Quantum Max Cut on a graph with 7 vertices and 11 edges

On 7 qubits, hᵢⱼ = (1 − SWAPᵢⱼ)/2 projects on a singlet. Bound the top eigenvalue λ of Σ hᵢⱼ over the 11 edges 1–2, 1–7, 2–3, 3–4, 3–5, 3–6, 3–7, 4–5, 5–6, 5–7, 6–7.

Bounds are rounded outwards (lower ones down, upper ones up). Percentages come from the printed bounds, and the share of λ that the matching achieves is rounded down.

Any state's score bounds λ from below. A maximum cut, {1,3,5} | {2,4,6,7}, misses 3–5, 6–7, and scores 9/2 as a product state. Singlets on the matching 1–7, 3–6, 4–5 leave 1/4 on the other edges, and score 3 + 8/4 = 5.

From above, a star of d edges has Σh ≤ (d+1)/2, so the positive parts of 2⟨h⟩ − 1 form a fractional matching. Its dual, yᵢ + yⱼ ≥ 1 with y = 1/2 on every vertex, gives λ ≤ (11 + 3.5)/2 = 7.25.

Squares of Hermitian operators are nonnegative, and expand by h² = h and {hᵢⱼ, hᵢₖ} = (hᵢⱼ + hᵢₖ − hⱼₖ)/2.
  (7 − 4h₁₂ − 5h₁₇)² = 49 − 30h₁₂ − 35h₁₇ − 10h₂₇, weight 9
  (5 − 3h₁₂ − 4h₂₃)² = 25 − 15h₁₂ − 18h₂₃ − 6h₁₃, weight 3
  (5 − 3h₂₃ − h₃₄ − 2(h₃₆ + h₃₇))² = 25 − 13.5h₂₃ − 5.5h₃₄ − 10(h₃₆ + h₃₇) − 1.5h₂₄ − 3(h₂₆ + h₂₇) − (h₄₆ + h₄₇) − 2h₆₇, weight 19
  (2 − (h₃₅ + h₄₅ + h₅₆ + h₅₇))² = 4 − 1.5(h₃₅ + h₄₅ + h₅₆ + h₅₇) − 0.5(h₃₄ + h₃₆ + h₃₇ + h₄₆ + h₄₇ + h₆₇), weight 106
  (3 − 2(h₃₄ + h₃₅ + h₄₅))² = 9 − 6(h₃₄ + h₃₅ + h₄₅), weight 26
  (3 − 2(h₃₆ + h₃₇ + h₆₇))² = 9 − 6(h₃₆ + h₃₇ + h₆₇), weight 12
  (3 − 2(h₅₆ + h₅₇ + h₆₇))² = 9 − 6(h₅₆ + h₅₇ + h₆₇), weight 26
The weighted sum is ≥ 0, with constant 9×49 + 3×25 + 19×25 + 106×4 + 26×9 + 12×9 + 26×9 = 1991. Dropping non-edges, each coefficient of −h should reach 315:
  1–2: 9×30 + 3×15 = 315
  1–7: 9×35 = 315
  2–3: 3×18 + 19×13.5 = 310.5, short by 4.5
  3–4: 19×5.5 + 106×0.5 + 26×6 = 313.5, short by 1.5
  3–5: 106×1.5 + 26×6 = 315
  3–6: 19×10 + 106×0.5 + 12×6 = 315
  3–7: 19×10 + 106×0.5 + 12×6 = 315
  4–5: 106×1.5 + 26×6 = 315
  5–6: 106×1.5 + 26×6 = 315
  5–7: 106×1.5 + 26×6 = 315
  6–7: 19×2 + 106×0.5 + 12×6 + 26×6 = 319
Since h ≤ 1, λ ≤ (1991 + 6)/315 < 6.3397.

Diagonalization certifies 5.94494 ≤ λ ≤ 5.94495. Measured from the lower end, the stars are 22% off and these squares 6.6%. At level k of a hierarchy, a semidefinite program finds the best sum of squares of degree-k polynomials in Paulis or swaps:
  Pauli level 1 (21 moments): λ ≤ 8.0001, 35% off
  swap level 1 (126 moments): λ ≤ 5.9884, 0.73% off
  Pauli level 2 (126 moments): λ ≤ 5.9554, 0.18% off
  swap level 2 (231 moments, 1 s): λ ≤ 5.94495, <0.001% off

Uncertified ⟨h⟩ at swap level 1 (in brackets, the top eigenstate): 0.72 (0.73) on 1–2, 0.75 (0.75) on 1–7, 0.69 (0.67) on 2–3, 0.55 (0.57) on 3–4, 0.07 (0.06) on 3–5, 0.49 (0.51) on 3–6, 0.60 (0.63) on 3–7, 0.77 (0.72) on 4–5, 0.63 (0.72) on 5–6, 0.48 (0.48) on 5–7, 0.24 (0.10) on 6–7. The relaxation puts 7.570 on the 21 pairs within {1…7}, where a total spin ≥ 1/2 allows (7 − 1)(7 + 3)/8 = 7.5. That constraint alone gives 5.9806, closing 18% of the gap.

Total spin 7/2 scores 0. For each lower total spin S, the top eigenvalue, and its bound from swap level 1 with ⟨hS²⟩ = S(S+1)⟨h⟩ imposed:
  S = 5/2, irrep [6,1], dimension 7 − 1 = 6: 3.085; bound 3.085
  S = 3/2, irrep [5,2], dimension 21 − 7 = 14: 4.870; bound 4.940
  S = 1/2, irrep [4,3], dimension 35 − 21 = 14: 5.945; bound 5.974
Only S = 1/2 has a bound reaching λ.

By the printed squares alone, the matching achieves 5/6.3397 ≥ 78.8% of λ.